Pairing the squares of a quadratic Hamiltonian

A particle in the plane has coordinates x, y and momenta p, q, with [x, p] = [y, q] = i. Find the lowest energy E₀ of H = (p − y)² + (2x + q)² + (3x + q)² + (3x + 2y)².

E₀ is rounded down, and the product state's energy is rounded up. Percentages come from the rounded numbers as printed.

Number the squared operators in order, with [Lⱼ, Lₖ] = icⱼₖ. Then Lⱼ² + Lₖ² ≥ |cⱼₖ|, the difference being (Lⱼ ± iLₖ)†(Lⱼ ± iLₖ). The pairings give
  c₁₂ = −2 − 1 = −3 and c₃₄ = −2: H ≥ 5
  c₁₃ = −3 − 1 = −4 and c₄₂ = 2: H ≥ 6
  c₁₄ = −3 and c₂₃ = 0: H ≥ 3

Rotating L₂, L₃ and L₄ keeps H, and turns the first pairing's bound into n·(e ± b) for any unit vector n, where e and b are the two columns above. A rotation of all four makes two pairs that commute with each other, so the best n is sharp. Here e + b = (−5, −2, −3) and e − b = (−1, −6, −3), with squared lengths 38 and 46. So E₀ = √46 > 6.782.

With symmetrized products, H = 22x² + 12xy + 10xq + 5y² − 2yp + p² + 2q². The best centred product state has √(22·1) + √(5·2) = √10 + √22 < 7.853, which is 16% too high, while the best plain pairing, 6, is 12% too low.